A ±J spin glass on the square-octagon lattice, repeating every 36 sites

The infinite square-octagon lattice consists of the integer points (x, y) with exactly one coordinate divisible by 3, with metric R² = x² + y². Spins σ = ±1 have H = −Σ J σσ′, with bonds on the pairs at R² = 1 and those at 2. The couplings have periods (9,0) and (0,9). A cell's sites are a (1,0), b (2,0), c (4,0), d (5,0), e (7,0), f (8,0), g (0,1), h (3,1), i (6,1), j (0,2), k (3,2), l (6,2), m (1,3), n (2,3), o (4,3), p (5,3), q (7,3), r (8,3), s (0,4), t (3,4), u (6,4), v (0,5), w (3,5), x (6,5), y (1,6), z (2,6), A (4,6), B (5,6), C (7,6), D (8,6), F (0,7), G (3,7), K (6,7), L (0,8), M (3,8), N (6,8). Two letters name a bond, which may cross into the next cell. Unless listed, J = 1.

Sample 1: J = −1 on ch, mn, ms, pu, tw, vy, wA, xC, yz, yF, CK, FL, KN.
Sample 2: J = −1 on ab, bh, ef, fg, mn, ms, pu, qr, sv, tw, ux, vy, wz, yz, yF, KN.
Sample 3: J = −1 on di, kn, ms, nt, rs, wz, wA, yz, yF.
Sample 4: J = −1 on ch, fg, fL, hk, kn, mn, nt, tw, xB, zG, AG.

Bound each sample's ground-state energy per cell, E₀, over all configurations of the infinite lattice.

Per cell, E = −S + 2W, where S is the sum of the strengths |J|, and W is that sum over the broken (positive) terms. A loop with a negative product of J is frustrated: it must break a bond. If such loops are weighted so that those through each term add to at most its strength, their total weight is at most W. Those tried here repeat no letter, and loops must close in the infinite lattice.

Sample 1 has S = 54. Its shortest candidates have 4 terms (bhcM, jmsr, lpuq, wzGA), and the best weights give W ≥ 4. Breaking bh, jm, lp, wz in every cell would pay for these, but gives abMGzyFL no break. Allowing up to 8 terms (12 candidates) gives 6.
The certificate puts weight 1/2 on bhcM, jmsr, lpuq, wzGA, abMGzyFL, abhknmjg, cdNKBAGM, cdilpokh, efLFDCKN, mntwzyvs, opuxBAwt, qrsvDCxu. So E₀ ≥ −54 + 2·6 = −42.
Setting σ = −1 only on h, k, n, o, p, s, t, v, C, D, F breaks bh, lp, rs, wA, yz, KN, so W = 6 and E₀ = −42. The shortest loops proved 67% of W.

Sample 2 has S = 54. Its shortest candidates have 4 terms (agfL, bhcM, jmsr, lpuq, wzGA), and the best weights give W ≥ 5. Breaking ag, bh, jm, lp, wz in every cell would pay for these, but gives abMGzyFL no break. Allowing up to 8 terms (12 candidates) gives 6.
The certificate puts weight 1/2 on agfL, bhcM, jmsr, lpuq, wzGA, abMGzyFL, abhknmjg, cdNKBAGM, efgjrqli, mntwzyvs, opuxBAwt, qrsvDCxu. So E₀ ≥ −54 + 2·6 = −42.
Setting σ = −1 only on a, c, d, e, g, h, i, j, k, l, n, o, p, r, s, t, y, N breaks aL, cM, jm, lq, ux, wz, so W = 6 and E₀ = −42. The shortest loops proved 83% of W.

Sample 3 has S = 54. Its shortest candidates have 4 terms (dieN, vyFD), and the best weights give W ≥ 2. Breaking di, vy in every cell would pay for these, but gives abhknmjg no break. Allowing up to 8 terms (6 candidates) gives 4.
The certificate puts weight 1 on dieN, vyFD, abhknmjg, opuxBAwt. So E₀ ≥ −54 + 2·4 = −46.
Setting σ = −1 only on n, s, v, w, y breaks di, mn, tw, vD, so W = 4 and E₀ = −46. The shortest loops proved 50% of W.

Sample 4 has S = 54. Its shortest candidates have 4 terms (bhcM, xBKC), and the best weights give W ≥ 2. Breaking bh, xB in every cell would pay for these, but gives abMGzyFL no break. Allowing up to 8 terms (8 candidates) gives 4.
The certificate puts weight 1 on bhcM, xBKC, efgjrqli, mntwzyvs. So E₀ ≥ −54 + 2·4 = −46.
Setting σ = +1 only on f, h, n, w, z, A, B breaks bh, ef, yz, BK, so W = 4 and E₀ = −46. The shortest loops proved 50% of W.

All this took 0.5 s, with the cell's loops already listed.